Rotational levels of ⁹Be¹⁰⁷Ag up to J = 80

For the ²Σ⁺ state of ⁹Be¹⁰⁷Ag, with electron spin ignored, let ρ = r/(2.216 Å) > 0 be the scaled bond length and z = 1 − 1/ρ. At rotational quantum number J, in cm⁻¹,

H_J = 0.413(−d²/dρ² + J(J + 1)/ρ²) + V, V = 106000z² − 94000z³ − 175000z⁴ − 278000z⁵ + 1900000z⁶.

The constant B = 0.413 belongs to the reduced mass 8.3115 u. V was fitted to B3LYP/def2-TZVPP energies from 1.89 to 2.84 Å (rms error 4 cm⁻¹ about its unrounded minimum) and made to keep a single well outside that range; the rounded numbers define H_J.

Bound the lowest eigenvalue E(J) for J ≤ 80, and the rotational constant B₀ = 0.413⟨1/ρ²⟩ of the J = 0 state. All claims are about this model, not about experiment.

Bounds, including the coefficients of linear ones, the range of B₀'s percentage change and any figure marked "at least", are rounded outwards (lower ones down, upper ones up). Gaps and percentages come from the printed numbers.

By Sturm's theorem V ≥ 68390(z − 0.0004)² − 0.04 for all z < 1. The right side is Kratzer's potential, 68390/ρ² − 136725.3/ρ + 68335.26. Its 1/ρ² term joins the centrifugal one, leaving a Coulomb problem at any J. With g = 68390/0.413 = 165593.220 and n = ½ + √(g + (J + ½)²),

E(J) ≥ 68390·0.9996²·(1 − g/n²) − 0.04.

At J = 0, n = 407.431776 and E ≥ 167.6; at J = 80, n = 415.317394 and E ≥ 2731.6. The curve 67000(z + 0.003)² − 2, also under V and with its own g = 162227.603, gives a lower bound β on the next level when n is raised by 1.

Trial functions ρ^p exp(−bρ) have rational moments. For J = 0 take p = 504.7 and b = 503, so that (1009.4 − k)⟨zᵏ⁺¹⟩ = (3.4 − 2k)⟨zᵏ⟩ + k⟨zᵏ⁻¹⟩ and ⟨z⟩ = 0.00337, ⟨z²⟩ = 0.000996346, ⟨z³⟩ = 6.09×10⁻⁶, ⟨z⁴⟩ = 2.95×10⁻⁶, ⟨z⁵⟩ = 1.07×10⁻⁸ and ⟨z⁶⟩ = 1.46×10⁻⁸. The kinetic energy is 0.413·503²/1008.4 = 103.622 and ⟨V⟩ = 105.613 − 0.573 − 0.517 − 0.003 + 0.028. The sum ε, rounded up below, is an upper bound, and with the variance σ² Temple's lower bound is ε − σ²/(β − ε).

J | Kratzer's bound | p | b | ε | σ² | β | Temple's bound
0 | 167.6 | 504.7 | 503 | 208.18 | 54.0 | 497.3 | 207.98
20 | 339.9 | 502.5 | 500 | 380.37 | 56.5 | 669.4 | 380.16
40 | 835.3 | 500.9 | 496 | 877.31 | 57.9 | 1164.4 | 877.10
60 | 1639.9 | 496.85 | 488 | 1689.53 | 62.4 | 1968 | 1689.30
80 | 2731.6 | 491.3 | 477 | 2801.31 | 68.4 | 3057.8 | 2801.04

At J = 80 the gap between the bounds, relative to the rotational energy 2593, is 2.7% with Kratzer's curve (200 ms) and 0.010% with Temple's (70 ms, given β). Mixing in the powers ρ^(p−2) to ρ^(p+2) gives [2801.24902, 2801.24924], or 8.5×10⁻⁶% (4 ms, given β, p and b), and with ρ^(p−4) to ρ^(p+4) the gap is 3.9×10⁻⁸% (6 ms). Those nine functions give 208.125763 ≤ E(0) ≤ 208.125764, 380.319836 ≤ E(20) ≤ 380.319837, 877.262356 ≤ E(40) ≤ 877.262357, 1689.474048 ≤ E(60) ≤ 1689.474049 and 2801.249202 ≤ E(80) ≤ 2801.249203.

H_J is linear in λ = J(J + 1), so E is a minimum of linear functions and concave in λ. It lies above the chord from λ = 0 to 6480, and below the line given by the J = 0 trial function, whose ⟨1/ρ²⟩ is 1006²/(1009.4·1008.4). For all 81 values of J at once,

208.125 + 0.400173λ ≤ E(J) ≤ 208.18 + 0.41063λ.

At J = 40 (λ = 1640) this reads 864.40872 ≤ E ≤ 881.6132. The chord loses 13 there, against 42 for Kratzer's curve.

B₀ is the slope at λ = 0, so it lies between the slopes of the chords on either side. The operator is just as well defined for the unphysical λ = ±¼. Thirteen functions give E ≥ 208.02309638 at λ = −¼, E ≤ 208.12576306 at 0 and E ≥ 208.22842953 at ¼, so 0.41066588 ≤ B₀ ≤ 0.41066672. Zero-point motion thus changes the rotational constant of ⁹Be¹⁰⁷Ag by −0.5652% to −0.5649%. Dunham's first-order estimate, with ω = 2√(0.413·106000) and a₁ = −94000/106000 − 2, is B + 3B²(1 + a₁)/ω = 0.4106928, too high by at least 2.6×10⁻⁵.

Concavity also makes the rigid rotor E(0) + B₀λ an upper bound. Its certified excess, beside the usual centrifugal estimate (0.413²/106000)λ², is:

J | excess | estimate
20 | [0.28559, 0.28596] | 0.28385
40 | [4.3554, 4.3569] | 4.3279
60 | [21.6888, 21.6920] | 21.555
80 | [67.9914, 67.9970] | 67.568

At J = 80 the estimate is too low by at least 0.42.

Gaps and ratios use the printed bounds unless stated. Intermediate decimals and uncertified values are each rounded from full precision.